Rydberg blockade on a 39-site patch of the maple-leaf lattice, at detuning Δ = 0

39 atoms sit on a triangular grid of spacing 1 (dots are empty):
   .   1   2   3   4   .   .
 .   5   6   .   7   8   9
   .  10  11  12  13  14  15
16  17  18  19  20   .  21
  22  23   .  24  25  26  27
 .  28  29  30  31  32  33
   .  34  35  36   .   .   .
 .   .   .  37  38   .   .
   .   .  39   .   .   .   .
A radius of 1.9 blockades 146 pairs. No such pair may be doubly excited. In units of half the Rabi frequency, H = −Σ σˣᵢ − Δk on the allowed configurations, where k counts excited atoms and Δ = 0. Bound the lowest energy E₀.

Bounds, including those on Hψ/ψ, ⟨k⟩ and the cliques' levels, are rounded outwards (lower ones down, upper ones up). Widths come from the printed bounds.

Keeping the blockade only inside the cliques {1,2,5,6}, {3,4,7,8}, {9,14,15,21}, {10,11,17,18}, {12,13,19,20}, {16,22}, {23,28,29,34}, {24,30,31,36}, {25}, {26,27,32,33}, {35,37,38,39} enlarges the space, which can only lower the energy. Each clique is then a superatom whose drive grows as √size, with lowest level −√4 = −2, −√2 > −1.415 and −√1 = −1, so E₀ ≥ −9×2 − 1.415 − 1 = −20.415.

Off-diagonal elements are ≤ 0, so E₀ ≥ min Hψ/ψ for any ψ > 0 (Barta). The N(k) configurations with k excitations leave at most F(k) atoms free to be excited. Take ψ = 0.53ᵏ. Then Hψ/ψ (last column) is lowest for an excited set that leaves the most free:
k | N | such a set | F | −k/0.53 − 0.53F ≥
0 | 1 | {} | 39 | −20.67
1 | 39 | {39} | 35 | −20.44
2 | 595 | {1,16} | 30 | −19.68
3 | 4597 | {16,28,39} | 27 | −19.98
4 | 19,506 | {1,16,28,39} | 23 | −19.74
5 | 46,401 | {1,3,16,28,39} | 18 | −18.98
6 | 61,244 | {1,3,11,13,15,16} | 14 | −18.75
7 | 43,670 | {1,3,11,13,15,16,33} | 11 | −19.04
8 | 16,217 | {1,3,11,13,15,16,28,33} | 7 | −18.81
9 | 2845 | {1,3,11,13,15,16,28,33,39} | 4 | −19.11
10 | 183 | {2,4,10,12,14,22,25,27,34,36} | 1 | −19.4
11 | 1 | {2,4,10,12,14,22,25,27,34,36,39} | 0 | −20.76
So this ψ gives E₀ ≥ −20.76. From above, ψ = 0.45ᵏ weights the rows by N×0.2025ᵏ, mostly k = 1 (6.3%), k = 2 (19.5%), k = 3 (30.6%), k = 4 (26.3%), k = 5 (12.6%) and k = 6 (3.4%). The unrounded weights give ⟨k⟩ ≥ 3.292, so E₀ ≤ −(2/0.45)⟨k⟩ ≤ −14.63.

Now let ψ be any function of k. Barta gives E₀ ≥ −19.26 if every ratio r(k) = ψ(k+1)/ψ(k) has F(k)r(k) ≤ 19.26 − k/r(k−1). Rounding each down:
  r(0) = 19.26/39 → 0.4938
  r(1) = (19.26 − 1/0.4938)/35 → 0.4924
  r(2) = (19.26 − 2/0.4924)/30 → 0.5066
  r(3) = (19.26 − 3/0.5066)/27 → 0.494
  r(4) = (19.26 − 4/0.494)/23 → 0.4853
  r(5) = (19.26 − 5/0.4853)/18 → 0.4976
  r(6) = (19.26 − 6/0.4976)/14 → 0.5144
  r(7) = (19.26 − 7/0.5144)/11 → 0.5138
  r(8) = (19.26 − 8/0.5138)/7 → 0.5271
  r(9) = (19.26 − 9/0.5271)/4 → 0.5463
  r(10) = (19.26 − 10/0.5463)/1 → 0.955
and finally 19.26 − 11/0.955 ≈ 7.7 ≥ 0. This is a tridiagonal eigenproblem with squared off-diagonals (k+1)F(k) = 39, 70, 90, 108, 115, 108, 98, 88, 63, 40, 11. Rayleigh's upper bound replaces F(k) by its mean (k+1)N(k+1)/N(k), giving 39, 2²×595/39 ≈ 61.0, 3²×4597/595 ≈ 69.5, 4²×19506/4597 ≈ 67.9, 5²×46401/19506 ≈ 59.5, 6²×61244/46401 ≈ 47.5, 7²×43670/61244 ≈ 34.9, 8²×16217/43670 ≈ 23.8, 9²×2845/16217 ≈ 14.2, 10²×183/2845 ≈ 6.43, 11²×1/183 ≈ 0.661.

Barta's and Rayleigh's bounds, each optimized separately, with parameters counted after symmetry and widths relative to the 15.0944 that driving provably gains:
  ψ(k), from the two tridiagonal eigenvalues (11 parameters): [−19.2593, −14.6790], 30%
  a factor per excited atom (39 parameters, 1 s): [−19.6246, −15.0000], 31%
  × a function of k (49 parameters, 5 s): [−17.9246, −15.0163], 19%
  × a factor per free atom (87 parameters, 21 s): [−15.6911, −15.0872], 4.0%
  eigenvector (all 195,299 configurations, 1 s): [−15.0945, −15.0944]

Elsewhere ψ(k) gives [−8.03, −7.13] at Δ = −4, [−31.55, −24.09] at Δ = 2 and [−220.57, −220.03] at Δ = 20. For large Δ the ends approach −11Δ − 11/Δ and −11Δ − 0.661/Δ.